Casimir bounds for Cr₁₂Ni₃ as a pair of 7-rings joined through a linking site

Sites 1, 8, 15 are Ni²⁺ (s = 1); sites 2…7, 9…14 are Cr³⁺ (s = 3/2). H = Σ J Sᵢ·Sⱼ over 16 bonds (model values, cm⁻¹):
J = 20 on 2–3, 3–4, 4–5, 5–6, 6–7, 9–10, 10–11, 11–12, 12–13, 13–14
J = 16 on 1–2, 1–7, 8–9, 8–14
J = −4 on 1–15, 8–15
Bound E₀, the lowest of its 4.5×10⁸ energies, by splitting H into solvable pieces.

Bounds are rounded outwards (lower ones down, upper ones up). Gaps, the slack and its shares come from the printed numbers.

If H is a sum of pieces, E₀ is at least the sum of their lowest eigenvalues. S(A) sums the spins on the sites A, so S(A)² = Σ s(s+1) + 2Σ Sᵢ·Sⱼ. Two such spins of sizes a and b, coupled to c (written a ⊗ b → c), have S(A)·S(B) = [c(c+1) − a(a+1) − b(b+1)]/2. Images are under the 8 symmetries generated by (9 14)(10 13)(11 12), (2 7)(3 6)(4 5) and (1 8)(2 9)(3 10)(4 11)(5 12)(6 13)(7 14).

Minimizing each bond, E₀ ≥ −4×16×1×(3/2 + 1) − 2×4×1×1 − 10×20×(3/2)×(3/2 + 1) = −918. That would need S₃·S(2,4) = −2×3.75 = −7.5, below its minimum −6.

A star is a site with some of its neighbours. A linear program shares the couplings among stars:
  6 S₁·S(2,7) ≥ −6×1×(3 + 1) = −24; likewise S₈·S(9,14)
  10 S₂·S(1,3) ≥ −10×(3/2)×(5/2 + 1) = −52.5; likewise S₇·S(1,6), S₉·S(8,10) and S₁₄·S(8,13)
  10 S₃·S(2,4) ≥ −10×(3/2)×(3 + 1) = −60; likewise S₆·S(5,7), S₁₀·S(9,11) and S₁₃·S(12,14)
  10 S₄·S(3,5) ≥ −10×(3/2)×(3 + 1) = −60; likewise S₅·S(4,6), S₁₁·S(10,12) and S₁₂·S(11,13)
  −4 S₁·S₁₅ ≥ −4×1×1 = −4; likewise S₈·S₁₅
Pairs in several pieces get their full J: 10 + 6 = 16 on 1–2; 2×10 = 20 on 2–3, 3–4, 4–5 (and pairs equivalent by symmetry). So E₀ ≥ −2×24 − 4×52.5 − 4×60 − 4×60 − 2×4 = −746.

Any state's mean energy bounds E₀ from above. A collinear state with 2, 4, 6, 9, 11, 13 down frustrates 1–7, 8–14 and gives −10×45 − 2×24 − 2×4 + 2×24 = −458. In a coupled state Sᵢ acts as gᵢS(A) (projection theorem), with g = 1 at first. Joining A to B adds the energy K times the product S(A)·S(B), where K = Σ J gᵢgⱼ over the bonds between them:
  Align S(1,6) to 5/2: g = 2/5 for s = 1 and 3/5 for s = 3/2.
  Align S(9,11) to 3: g = 1/2.
  Align S(12,14) to 3: g = 1/2.
  S(9,11) with S₁₀, 3 ⊗ 3/2 → 3/2: product (3.75 − 12 − 3.75)/2 = −6, K = 2×20×(1/2) = 20, energy −120; g scales by (12 − 6)/3.75 = 8/5 and −3/5.
  S(1,6) with S₇, 5/2 ⊗ 3/2 → 1: product (2 − 8.75 − 3.75)/2 = −5.25, K = 16×(2/5) + 20×(3/5) = 18.4, energy −96.6; g scales by (8.75 − 5.25)/2 = 7/4 and −3/4.
  S(1,6,7) with S₅, 1 ⊗ 3/2 → 1/2: product (0.75 − 2 − 3.75)/2 = −2.5, K = 20×(21/20) = 21, energy −52.5; g scales by (2 − 2.5)/0.75 = −2/3 and 5/3.
  S(12,14) with S₁₃, 3 ⊗ 3/2 → 3/2: product (3.75 − 12 − 3.75)/2 = −6, K = 2×20×(1/2) = 20, energy −120; g scales by (12 − 6)/3.75 = 8/5 and −3/5.
  S₈ with S(9,10,11), 1 ⊗ 3/2 → 3/2: product (3.75 − 2 − 3.75)/2 = −1, K = 16×(4/5) = 12.8, energy −12.8; g scales by (2 − 1)/3.75 = 4/15 and 11/15.
  S(8,9,10,11) with S(12,13,14), 3/2 ⊗ 3/2 → 0: product (0 − 3.75 − 3.75)/2 = −3.75, K = 16×(4/15)×(4/5) + 20×(44/75)×(4/5) = 12.8, energy −48.
  S(1,5,6,7) with S₄, 1/2 ⊗ 3/2 → 1: product (2 − 0.75 − 3.75)/2 = −1.25, K = 20×(5/3) = 100/3, energy −125/3; g scales by (0.75 − 1.25)/2 = −1/4 and 5/4.
  S(1,4,5,6,7) with S₂, 1 ⊗ 3/2 → 5/2: product (8.75 − 2 − 3.75)/2 = 1.5, K = 16×(7/60) = 28/15, energy 2.8; g scales by (2 + 1.5)/8.75 = 2/5 and 3/5.
  S(1,2,4,5,6,7) with S₃, 5/2 ⊗ 3/2 → 1: product (2 − 8.75 − 3.75)/2 = −5.25, K = 20×(3/5) + 20×(1/2) = 22, energy −115.5; g scales by (8.75 − 5.25)/2 = 7/4 and −3/4.
  S(1…7) with S₁₅, 1 ⊗ 1 → 2: product (6 − 2 − 2)/2 = 1, K = −4×(49/600) = −49/150, energy −49/150.
So E₀ ≤ −2×120 − 96.6 − 52.5 − 12.8 − 48 − 125/3 + 2.8 − 115.5 − 49/150 < −604.59, with S = 2 carried by S(1…7,15).

method | certified E₀ | relative gap to −671.17
16 bonds | ≥ −918.00 | 37%
+ 21 stars | ≥ −746.00 | 11%
+ mixtures of S(A)², S(B)², S(A)·S(B) on pairs, ≤ 6 connected sites, stars or bicliques (0.1 s) | ≥ −744.81 | 11%
SDP, ⟨O†O⟩ ≥ 0 for O linear in the spins (26 moments, <0.1 s) | ≥ −855.24 | 27%
SDP, O quadratic (957 moments, 1 s) | ≥ −677.75 | 0.98%
collinear | ≤ −458.00 | 32%
coupled | ≤ −604.59 | 9.9%
matrix-product state (80 multiplets kept, S = 1, 1 s) | ≤ −671.17 | 0

Uncertified ⟨Sᵢ·Sⱼ⟩, averaged over images, in the matrix-product state (coupled state in brackets): −1.60 (−0.88) on 1–2, 0.44 (0.04) on 1–15, −3.05 (−3.08) on 2–3, −2.53 (−2.81) on 3–4, −2.97 (−1.92) on 4–5. The last split's slack, −671.17 + 746 = 74.83, divides among its pieces by how far their means in that state (from unrounded correlations) exceed their minima:
piece | mean | minimum | share with images
10 S₂·S(1,3) | −46.55 | −52.5 | 32%
10 S₄·S(3,5) | −54.95 | −60 | 27%
10 S₃·S(2,4) | −55.8 | −60 | 22%
6 S₁·S(2,7) | −19.2 | −24 | 13%
−4 S₁·S₁₅ | −1.8 | −4 | 6%